2 particles with the Gaussian core exp(−2r²) in a periodic 2D cell

2 identical classical particles lie in a periodic cell of area 2, which is a 1 : √2 rectangle. They and their images interact by v(r) = exp(−2r²). Enclose e₀, the least value of the energy per particle e.

Bounds, including those on the frustration, are rounded outwards (lower ones down, upper ones up). Gaps come from the printed bounds.

The edges are 1.189, 1.682, and the wave exp(2πik·x) with indices (n₁ n₂) has k² = q/2.828, where q = 2n₁² + n₂². Take Ewald's split v = s + w with w = v and s = 0, as this Gaussian is wide, and let a hat denote the Fourier transform. Then e = b + ½ Σ s(r) + ½ Σ m ŵ(k). The first sum is over a particle's partners and images, averaged over particles, and the second over k ≠ 0, with m = |Σ exp(2πik·x)|²/4. The constant is b = [ŵ(0) − w(0)]/2 = 0.2853981634. Both sums are nonnegative, so e₀ ≥ 0.2853.

A Bravais lattice fits if its reciprocal basis has integer indices with determinant ±2. The best found are:
basis | q | first three r (partners) | ½ Σ m ŵ | e, at most
(1 1) (1 −1) | 3, 3 | 1.03 (4), 1.189 (2), 1.682 (2) | 0.018213331 | 0.303611495
(1 0) (0 2) | 2, 4 | 0.841 (2), 1.189 (2), 1.456 (4) | 0.0495 | 0.3349
(0 1) (2 0) | 1, 8 | 0.595 (2), 1.189 (2), 1.682 (2) | 0.276 | 0.562
None of 303 numerical descents beats the first.

Following Delsarte and Yudin, move a function g(x) = Σ g_k cos(2πk·x)/2 from the first sum to the second. Both stay nonnegative if g lies below s summed over images and g_k ≥ −ŵ(k), and the bound rises by [g₀ − g(0)]/2. Linear programs find g, and Taylor bounds on boxes prove the inequality. Gaps are relative to the 0.0182 between b and the upper bound. Unused waves have g_k = 0, so their ½ Σ m ŵ is dropped, which is listed for the best trial on the same scale. The relaxed (dual) optimum can give an unused wave an impossible m ≤ −0.002, and the first with k² < 5.5 is named.
q up to | waves | lower bound | gap | dropped | violated | seconds
1 | 2 | no gain | – | 100% | – | 0.05
3 | 8 | 0.30214 | 8.1% | 8.0% | – | 0.05
6 | 14 | 0.30361010 | 0.0077% | under 0.1% | – | 0.04 (second of two passes)
9 | 22 | 0.303611472 | 0.00013% | under 0.1% | – | 0.06 (second of two passes)
So 0.303611472 ≤ e₀ ≤ 0.303611495. The smallest gaps also reflect the solver's tolerance, which tightens from row to row.

The waves of the best certificate, with m averaged over those related by symmetry (uncertified; 0 means zero within the solvers' tolerance):
indices | number | q | k | ŵ | ŵ + g_k | m, relaxed | m, trial
(0 1) | 2 | 1 | 0.595 | 0.274 | 0.0676 | 0 | 0
(1 0) | 2 | 2 | 0.841 | 0.0479 | 0.00070 | 0 | 0
(1 1) | 4 | 3 | 1.030 | 0.00837 | 0 | 1 | 1
(0 2) | 2 | 4 | 1.189 | 0.00146 | 0 | 1 | 1
(1 2) | 4 | 6 | 1.456 | 4.46×10⁻⁵ | 0.00038 | 0 | 0
(2 0) | 2 | 8 | 1.682 | 1.36×10⁻⁶ | 0 | 1 | 1
(0 3) | 2 | 9 | 1.784 | 2.38×10⁻⁷ | 0.00098 | 0 | 0
(2 1) | 4 | 9 | 1.784 | 2.38×10⁻⁷ | 0.00026 | 0 | 0

The infinite triangular crystal has e = 0.301193943. This cell provably frustrates it, by between 0.00241 and 0.00242 per particle.